Two coupled potential curves

(a) A particle on the line with two internal states has H = −d²/dx² + [[V₁, C], [C, V₂]] (ħ²/2m = 1), with V₁ = 4x², V₂ = 9x² − 6x and C = 3x. Enclose its lowest energy E₀.
(b) As in (a), with V₂ = 9x² − 6x + 1.

Bounds are rounded outwards (lower ones down, upper ones up). Gaps and percentages come from the rounded numbers as printed.

(a) Each channel obeys −d²/dx² ≥ W′ − W² with a W of its own. So with Uᵢ = Vᵢ + Wᵢ′ − Wᵢ², H ≥ E if U₁ > E and (U₁ − E)(U₂ − E) ≥ C² everywhere.

Take W₁ = W₂ = 3x/2 − 1/2, and E = −1/2. Then
  U₁ − E = 7x²/4 + 3x/2 + 7/4 = (7/4)(x + 3/7)² + 10/7
  U₂ − E = 27x²/4 − 9x/2 + 7/4
  (U₁ − E)(U₂ − E) − C² = 189x⁴/16 + 9x³/4 − 7x²/8 − 21x/4 + 49/16 = (189/16)(x² + 2x/21 − 1/4)² + (1125/476)(x − 119/120)² + 1393x²/544
so E₀ ≥ −1/2 = −0.5.

Take W₁ = 3x/2 − 1/4 and W₂ = 5x/2 − 1, and E = 1/4. Then
  U₁ − E = 7x²/4 + 3x/4 + 19/16 = (7/4)(x + 3/14)² + 31/28
  U₂ − E = 11x²/4 − x + 5/4
  (U₁ − E)(U₂ − E) − C² = 77x⁴/16 + 5x³/16 − 275x²/64 − x/4 + 95/64 = (77/16)(x² + 5x/154 − 1/2)² + (1/128)(x − 6)² + 4955x²/9856
so E₀ ≥ 1/4 = 0.25.

Upper bound. Put exp(−a(x − bᵢ)²/2) in channel i, with overlap exp(−a(b₁ − b₂)²/4). For a = 5/2, b₁ = 1/2 and b₂ = 1/2, the channels' energies are 5/4 + 4/5 + 1 = 61/20 and 5/4 + 9/5 − 3/4 = 23/10, and their coupling is 3/2. So E₀ ≤ 107/40 − √((3/8)² + 9/4) = 107/40 − 3√17/8 < 1.13.

So 0.25 ≤ E₀ ≤ 1.13, a gap of 33% of the height above the lower adiabatic curve's minimum (2.69). Numerically (uncertified) E₀ ≈ 1.064. On the same scale the lower bounds −0.50 and 0.25 miss it by 58% and 30%, and the upper by 2.5%.

(b) Take W₁ = W₂ = 3x/2 − 1/2, and E = 1/3. Then
  U₁ − E = 7x²/4 + 3x/2 + 11/12 = (7/4)(x + 3/7)² + 25/42
  U₂ − E = 27x²/4 − 9x/2 + 23/12
  (U₁ − E)(U₂ − E) − C² = 189x⁴/16 + 9x³/4 − 149x²/24 − 5x/4 + 253/144 = (189/16)(x² + 2x/21 − 1/3)² + (9/64)(x − 16/9)² + 1907x²/1344
so E₀ ≥ 1/3 > 0.33.

Take W₁ = 3x/2 − 1/4 and W₂ = 2x − 1, and E = 1/2. Then
  U₁ − E = 7x²/4 + 3x/4 + 15/16 = (7/4)(x + 3/14)² + 6/7
  U₂ − E = 5x² − 2x + 3/2
  (U₁ − E)(U₂ − E) − C² = 35x⁴/4 + x³/4 − 51x²/16 − 3x/4 + 45/32 = (35/4)(x² + x/70 − 1/4)² + (11/80)(x − 5/2)² + 587x²/560
so E₀ ≥ 1/2 = 0.5.

For a = 5/2, b₁ = 1/4 and b₂ = 1/2, the channels' energies are 5/4 + 4/5 + 1/4 = 23/10 and 5/4 + 9/5 + 1/4 = 33/10, and their coupling is 9e^(−5/128)/8. So E₀ ≤ 14/5 − √((1/2)² + 81e^(−5/64)/64) < 1.61.

So 0.50 ≤ E₀ ≤ 1.61, a gap of 47% of the height above the lower adiabatic curve's minimum (2.38). Numerically (uncertified) E₀ ≈ 1.454. On the same scale the lower bounds 0.33 and 0.50 miss it by 47% and 40%, and the upper by 6.6%.